An electron in a hard sphere with a tetrahedral field

In atomic units and without spin, H = ½p² + 40(x²z − y²z) in the continuum ball r < 1, with ψ = 0 at its wall. Enclose E, the lowest level with L_z ≡ 1 mod 2 and odd parity in y. Levels are counted within that sector.

Bounds are rounded outwards (lower ones and floors down, upper ones up). Gaps come from the printed numbers.

Split off U = 40(x²z − y²z), which is at least −15.4 in the ball. The rest separates, and local energies bound its first levels:
level | orbital (m) | at least | with U = −15.4
1 | 2p (1) | 10.09 | −5.31
2 | 3d (1) | 16.60 | 1.20
3 | 4f (1) | 24.41 | 9.01
4 | 4f (3) | 24.41 | 9.01
5 | 3p (1) | 29.83 | 14.43
6 | 5g (1) | 33.47 | 18.07

Try f = r(1 − r)Y(1, 1), where Y(ℓ, m) are normalized spherical harmonics with Condon–Shortley signs, taken real and going as sin mφ.
  (x²z − y²z)Y(1, 1) = r³[−(2√5/35)Y(2, 1) + (√210/105)Y(4, 3) + (√30/105)Y(4, 1)], and ⟨r³⟩ = 7/24.
With ⟨½p²⟩ = 21/2, E ≤ 10.5, and the variance is 37.21. Temple's bound E ≥ ⟨H⟩ − variance/(ρ − ⟨H⟩) needs a floor ρ under level 2 but above ⟨H⟩, and 1.20 is too low.

To raise it, replace U by sU − 15.4(1 − s), so that every level rises with s. A floor ρ for one level then stays valid at larger s. There, each negative root of (H − ρ)v = μ(H − ρ)²v in a basis gives a floor ρ + 1/μ for one of the levels below (Lehmann). With 308 polynomials, and each s chosen beforehand from their Ritz values:
s | floor used | new floors, from level 1 | seconds, given the matrices
0.2 | 18.07 for level 6 | −2.25, 4.27, 12.07, 12.10, 17.48 | 0.03
0.5 | 17.48 for level 5 | 2.28, 8.83, 16.61, 16.75 | 0.03
1 | 16.61 for level 3 | 9.63, 16.31 | 0.03
With ρ = 16.31 as the floor for level 2, the single function f gives E ≥ 10.500 − 37.21/5.81 ≥ 4.0. Three orthogonal functions, each normalized, do better:
function | row of H | row of H² | coefficient
r(1 − r)Y(1, 1) | 10.500, 2.711, −1.680 | 147.46, 224.32, −57.74 | 20
r(1 − r)(r − 5/8)Y(1, 1) | 2.711, 32.700, −1.301 | 224.32, 1606.61, −91.23 | −3
r²(1 − r)Y(2, 1) | −1.680, −1.301, 18.000 | −57.74, −91.23, 468.94 | 1
That mixture has ⟨H⟩ ≈ 4127.586/410 ≈ 10.067, ⟨H²⟩ ≈ 45231.81/410 ≈ 110.32 and variance 8.98, so 8.6 ≤ E ≤ 10.1.

Lehmann's lower bound is Temple's for the best mixture. Here it and Ritz's upper bound use polynomials in r, x, y and z that vanish at the wall, and Δ ≈ 6.68 is the distance to level 2.
degree | functions | Lehmann from 16.31 | Ritz | gap/Δ | seconds, given the matrices
2 | 1 | 4.0 | 10.6 | 0.99 | 0.003
3 | 3 | 8.6 | 9.9 | 0.19 | 0.003
4 | 7 | 9.17 | 9.79 | 0.093 | 0.003
5 | 13 | 9.39 | 9.67 | 0.042 | 0.003
6 | 22 | 9.625 | 9.639 | 0.0021 | 0.003
8 | 50 | 9.6326 | 9.6361 | 5.2e-4 | 0.005
10 | 95 | 9.635797 | 9.635827 | 4.5e-6 | 0.007
12 | 161 | 9.63582409 | 9.63582496 | 1.3e-7 | 0.02
The first floor, 1.20, is below E itself.

The best function has ⟨x²z − y²z⟩ ≈ −0.0233 (f has 0), and its largest weights are 0.9480 on Y(1, 1), 0.0452 on Y(2, 1), 0.0050 on Y(4, 3), 7.1e-4 on Y(4, 1) and 5.3e-4 on Y(3, 3) (uncertified).

Scaling the applied field:
factor | steps in s | level 2's floor before | after | lower | upper
0.1 | 1 | 15.06 | 16.60 | 10.0908 | 10.0909
0.3 | 1 | 11.98 | 16.58 | 10.0545 | 10.0546
0.7 | 2 | 5.82 | 16.46 | 9.8717 | 9.8718
1 | 3 | 1.20 | 16.31 | 9.6358 | 9.6359
1.3 | 4 | −3.42 | 16.13 | 9.3120 | 9.3121